Two unequal rooms joined by one door

The hard box 0 < x < 5, 0 < y < 3 has a thin hard wall at x = 3, open for 0 < y < 1. Bound the lowest levels of the continuum −∇².

Bounds, including those on the lowest level's shift, are rounded outwards (lower ones down, upper ones up). Gaps, percentages and the shift come from the printed numbers.

Without the wall, the first levels are 34π²/225 = 1.491 and 61π²/225 = 2.676. With the door shut, the first is 2π²/9 = 2.193245. At energy E, the mode sin qy with q = mπ/3 has κ = √(q² − E), and with unit value at the wall and zero at both ends, its slope drops there by D = κ(coth 3κ + coth 2κ).

Weinstein's method lowers the levels by relaxing ψ = 0 on the wall to the single condition ∫gψ dy = 0. Take g = 3 on (1, 1.25) and 1 on (1.25, 3), so that G = ∫g sin qy dy = [3 cos(q) − 2 cos(5q/4) − cos(3q)]/q. At E = 2.15:

m | κ | D | G | G²/D ≤
1 | 1.026342i | −16.919 | 1.8930 | −0.2118
2 | 1.4955 | 2.999 | −0.3667 | 0.0449
3 | 2.7784 | 5.557 | −0.186 | 0.0063
4 | 3.924 | 7.848 | −0.8356 | 0.0890
5 | 5.026 | 10.05 | 0.109 | 0.0012
6 | 6.110 | 12.22 | 0.318 | 0.0083
7 | 7.182 | 14.36 | 0.605 | 0.0255
8 | 8.248 | 16.50 | −0.179 | 0.0020
9 | 9.310 | 18.62 | −0.362 | 0.0071
10 | 10.37 | 20.74 | −0.404 | 0.0079

The later terms add at most 0.0190, for a total of at most −0.0006. A negative total means that the constraint removes the one level below E, so λ₁ ≥ 2.15. From above, let ψ solve −∇²ψ = Eψ in each room. Across the door it is piecewise linear, with 0 at the ends and 1 at 0.5. Its transform is F = [4 sin(q/2) − 2 sin(q)]/q². At E = 2.18:

m | κ | D | F | F²D ≤
1 | 1.0408541i | −55.271 | 0.24434 | −3.299
2 | 1.4854 | 2.979 | 0.395 | 0.465
3 | 2.773 | 5.5461 | 0.40528 | 0.911
4 | 3.920 | 7.840 | 0.2961 | 0.688
5 | 5.024 | 10.05 | 0.1361 | 0.187
7 | 7.180 | 14.36 | −0.0695 | 0.070
8 | 8.246 | 16.49 | −0.074 | 0.091
9 | 9.308 | 18.62 | −0.045 | 0.038
10 | 10.367 | 20.73 | −0.016 | 0.006
11 | 11.424 | 22.85 | −0.002 | 0.001

The modes that the table skips have F = 0. The later terms add at most 0.055, for a total of at most −0.787. This has the sign of ∫|∇ψ|² − Eψ², so λ₁ ≤ 2.18. With several functions of each kind the sums become matrices, whose negative eigenvalues count the levels. The first row below starts afresh, with a constant g on each piece of wall and a single hat function in each door, and later rows subdivide these, most finely near the wall's tips.

functions g, ψ | λ₁ | λ₂ | λ₃ | λ₄ | λ₁'s gap/shift | time
1, 1 | 2.121 to 2.176 | 3.28 to 3.50 | 4.72 to 5.34 | 5.457 to 5.484 | 204% | 0.1 s
4, 2 | 2.1610 to 2.1703 | 3.446 to 3.479 | 5.230 to 5.288 | 5.470 to 5.483 | 35% | 0.1 s
7, 5 | 2.1651 to 2.1672 | 3.460 to 3.468 | 5.249 to 5.264 | 5.480 to 5.483 | 7.8% | 0.1 s
14, 12 | 2.16612 to 2.16630 | 3.463 to 3.465 | 5.255 to 5.258 | 5.482 to 5.483 | 0.67% | 0.2 s

The shift of λ₁ from the shut room is 0.02694 to 0.02713, and the table divides by the first. That is 3.8% of what removing the wall would give, with 33% of it open.